Slicing a valley into transverse oscillators

A particle in two dimensions has H = −∇² + V with V = 3x⁴ − 2x + 36(y − x²/4)² (ħ²/2m = 1). E₀ is its lowest energy. Bound E₀ from below by solving for y at fixed x, and from above by a trial state.

Bounds are rounded outwards (lower ones down, upper ones up). Gaps and percentages come from the rounded numbers as printed.

At fixed x the y oscillator has energy at least 6. So E₀ is at least the lowest level of a particle on the line, for which now V = 3x⁴ − 2x + 6. For real W(x), integrating ‖ψ′ + Wψ‖² by parts gives H = A†A + U, with A = d/dx + W and U = V + W′ − W². As A†A ≥ 0, E₀ ≥ inf U, and a number lies under U if the difference can be written with no negative term.

With W = ax², U = (3 − a²)x⁴ + (2a − 2)x + 6, and inf U is largest near a = 1.00. For W = x²,
  W′ = 2x and W² = x⁴
  U = 2x⁴ + 6
  U − 6 = 2x⁴ ≥ 0
so E₀ ≥ 6.

With W = bx + a, U = 3x⁴ − b²x² − (2ab + 2)x − a² + b + 6, and inf U is largest near a = −0.612 and b = 1.63. For W = 8x/5 − 3/5,
  W′ = 8/5 and W² = 64x²/25 − 48x/25 + 9/25
  U = 3x⁴ − 64x²/25 − 2x/25 + 181/25
  U − 33/5 = 3x⁴ − 64x²/25 − 2x/25 + 16/25 = 3(x² − 9/20)² + (7/50)(x − 2/7)² + 59/2800 ≥ 0
so E₀ ≥ 33/5 = 6.6.

With W = kx² + bx + a, U = (3 − k²)x⁴ − 2bkx³ − (2ak + b²)x² + (−2ab + 2k − 2)x − a² + b + 6, and inf U is largest near a = −0.452, b = 1.34 and k = 0.648. For W = x²/2 + 3x/2 − 1/2,
  W′ = x + 3/2 and W² = x⁴/4 + 3x³/2 + 7x²/4 − 3x/2 + 1/4
  U = 11x⁴/4 − 3x³/2 − 7x²/4 + x/2 + 29/4
  U − 41/6 = 11x⁴/4 − 3x³/2 − 7x²/4 + x/2 + 5/12 = (11/4)(x² − 3x/11 − 3/8)² + (3/92)(x − 23/24)² + 305x²/4048 ≥ 0
so E₀ ≥ 41/6 > 6.83.

Upper bound, in the plane. Under ψ², let x and y − κx²/4 be independent Gaussians with variances α and β, and means x₀ and 0. The Gaussian has ⟨H⟩ = 1/(4α) + 1/(4β) + κ²(x₀² + α)/(16β) + 3x₀⁴ + 18x₀²α + 9α² − 2x₀ + 36β + (1 − κ)²(9x₀⁴/4 + 27x₀²α/2 + 27α²/4), and α = 5/24, β = 1/12, κ = 2/3 and x₀ = 5/24 give E₀ ≤ 6/5 + 3 + 145/1728 + 15745/110592 + 3 + 61825/1327104 < 7.48.

So 6.83 ≤ E₀ ≤ 7.48, a gap of 7.9% of the zero-point energy (8.23). Numerically (uncertified) E₀ ≈ 7.401. On the same scale the lower bounds 6.00, 6.60 and 6.83 miss it by 17%, 9.7% and 6.9%, and the upper by 0.96%. The problem on the line has its level near 7.281, so slicing causes 21% of the best lower bound's miss.